The vertical singlet–triplet gap of nitryl fluoride, by partitioning

Nitryl fluoride, O₂NF, is planar (yz), with N–F in that order along the twofold axis z. It has N–O = 1.18 Å, N–F = 1.46 Å and ∠ONF = 112°. Ĥ is the Coulomb Hamiltonian of 24 electrons (8 more are frozen) in 14 orbitals: 4a₁² 5a₁² 2b₂² 6a₁² 7a₁² 1b₁² 3b₂² 4b₂² 2b₁² 8a₁² 5b₂² 1a₂² of Hartree–Fock (RHF) in cc-pVDZ, and the lowest 2 of the 4 virtual combinations closest to the STO-3G space. Its rounded integrals define a finite-basis problem, not the continuum one. Energies are in mEh, with totals counted from E(RHF) = −303.430 Eh. The Fock levels are 4a₁ −1760 (39% on N), 5a₁ −1607 (65% on F), 2b₂ −1531 (64% on O), 6a₁ −972 (51% on O), 7a₁ −859 (58% on O), 1b₁ −837 (49% on N), 3b₂ −820 (76% on O), 4b₂ −709 (84% on F), 2b₁ −682 (81% on F), 8a₁ −581 (66% on O), 5b₂ −567 (93% on O), 1a₂ −534 (100% on O), 3b₁ 101 (51% on O) and 9a₁ 209 (47% on N). Percentages are uncertified weights of orbitals on sets of like atoms and, below, of vectors in excitations i → a of the RHF determinant (only the largest are listed). The active orbitals are then relaxed to minimize the mean energy of the two states below (CASSCF), and keep their names.

Bound G = E(triplet) − E(singlet) between the lowest states of each spin in these orbitals (labels in C₂v), from growing sets of perturbatively selected configurations. Bounds are rounded outwards. Widths are taken from the printed bounds; other table entries, intermediate steps and diagnostics use unrounded values.

As an exception, the bounds on G come from the printed bounds on the two energies. The Ritz bound U is rounded up.

Each set starts from the heaviest configuration in its spin's lowest state, as found by an untimed diagonalization. The kept configurations give a Ritz bound U, with residual r. Replacing Ĥ's block among the others by anything smaller gives a lower bound, as a small Schur complement. Two choices are a flat floor q, and a scaled diagonal U + κ(D − U), with D each configuration's mean energy. The best q and κ are found from that whole block, and proved by Cholesky factorizations. For small r, the scaled bound is usually about U − e₂/κ, where e₂ = Σr²/(D − U) is the second-order correction.

The singlet (861 ¹A₁ states) starts from RHF's occupations. Its largest second-order terms are 35.2 (1a₂² → 3b₁²), 13.7 (8a₁² → 9a₁²) and 12.6 (5b₂ 1a₂ → 3b₁ 9a₁). With a residual norm of 398.90 and q = 207, the flat bound is 111.70 − √(95.30² + 398.90²) ≈ −298.5.
kept | ms | U | ‖r‖ | q | flat bound | e₂ | κ | scaled bound | state that limits κ
1 | 500 | 16.5 | 399 | 207 | −298.5 | 144 | 0.28 | −249.2 | 47% 2b₁ → 3b₁
5 | 420 | −35.5 | 331 | 225 | −275.8 | 81.5 | 0.34 | −214.2 | 46% 2b₁ → 3b₁
21 | 400 | −80.1 | 236 | 302 | −222.5 | 30.2 | 0.44 | −154.5 | 23% 5b₂² → 3b₁²
66 | 430 | −102.9 | 127 | 446 | −137.9 | 7.02 | 0.45 | −120.2 | 30% 4b₂ 5b₂ → 3b₁²
168 | 540 | −109.7 | 50.4 | 459 | −168.8 | 0.978 | 0.46 | −112.4 | 31% 4b₂ 5b₂ → 3b₁²
388 | 1200 | −110.70 | 14.1 | 575 | −111.07 | 0.0650 | 0.63 | −110.82 | 38% 4b₂² 8a₁ → 3b₁² 9a₁
With 168 kept, the scaled bound is 1.6 under the uncertified −110.773, and the flat one 58. Plain U − e₂ is no bound: with 21 kept it gives −110.3, above that −110.773.

The triplet (1044 ³B₂ states) starts from 1a₂ → 3b₁. Its largest second-order terms are 11.6 (8a₁² 1a₂ → 3b₁ 9a₁²), 5.05 (6a₁² 1a₂ → 3b₁ 9a₁²) and 4.73 (1b₁ 5b₂ → 3b₁ 9a₁). With a residual norm of 309.13 and q = 197, the flat bound is 162.72 − √(34.28² + 309.13²) ≈ −148.4.
kept | ms | U | ‖r‖ | q | flat bound | e₂ | κ | scaled bound | state that limits κ
1 | 1200 | 128.5 | 309 | 197 | −148.4 | 71.6 | 0.18 | −76.2 | 59% 5b₂ → 9a₁
6 | 840 | 108.9 | 276 | 198 | −132.6 | 50.6 | 0.22 | −48.2 | 57% 5b₂ → 9a₁
22 | 770 | 90.1 | 232 | 206 | −115.4 | 30.0 | 0.27 | −7.9 | 44% 5b₂ → 9a₁
75 | 710 | 61.7 | 104 | 221 | −87.2 | 5.30 | 0.34 | 43.7 | 49% 4b₂ → 9a₁
199 | 810 | 56.6 | 32.4 | 266 | −126.0 | 0.426 | 0.42 | 55.4 | 62% 4b₂ → 9a₁
471 | 1600 | 56.134 | 5.04 | 355 | −56.566 | 0.00985 | 0.51 | 56.111 | 24% 4b₂ 5b₂² → 3b₁² 9a₁
With 199 kept, the scaled bound is 0.72 under the uncertified 56.124, and the flat one 180. Plain U − e₂ is no bound: with 1 kept it gives 56.9, above that 56.124. Ignoring the signs outside the kept 199, as Gershgorin's discs do, would cut κ from 0.42 to −0.96.

Factorizations show that no other symmetry of either spin in this space falls below its bound. Row by row, with the better lower bound, G lies in [−92.7, 377.7], [−12.7, 323.1], [72.2, 244.6], [146.6, 181.9], [165.1, 169.0] and [166.811, 166.954]. The last is [4.5391, 4.5431] eV, with a width of 0.086% of the uncertified |G| = 166.9 mEh. In this space the singlet is lower, as row 3 is the first to show.

Varying N–F, with new orbitals and about 45% kept:
N–F | singlet | energy | triplet | energy | G
1.30 Å | ¹A₁, 90% RHF's occupations | [−96.047, −95.957] | ³B₂, 96% 1a₂ → 3b₁ | [71.649, 71.665] | [167.606, 167.712]
1.46 Å | ¹A₁, 88% RHF's occupations | [−110.82, −110.70] | ³B₂, 94% 1a₂ → 3b₁ | [56.111, 56.134] | [166.811, 166.954]
1.70 Å | ¹A₁, 83% RHF's occupations | [−104.06, −103.89] | ³A₁, 89% 8a₁ → 9a₁ | [30.10, 30.21] | [133.99, 134.27]
2.00 Å | ¹A₁, 71% RHF's occupations | [−85.98, −85.83] | ³A₁, 90% 8a₁ → 9a₁ | [−32.812, −32.762] | [53.018, 53.218]
2.30 Å | ¹A₁, 58% RHF's occupations | [−73.733, −73.688] | ³A₁, 91% 8a₁ → 9a₁ | [−54.613, −54.602] | [19.075, 19.131]

So G falls at each step from 1.30 Å to 2.30 Å.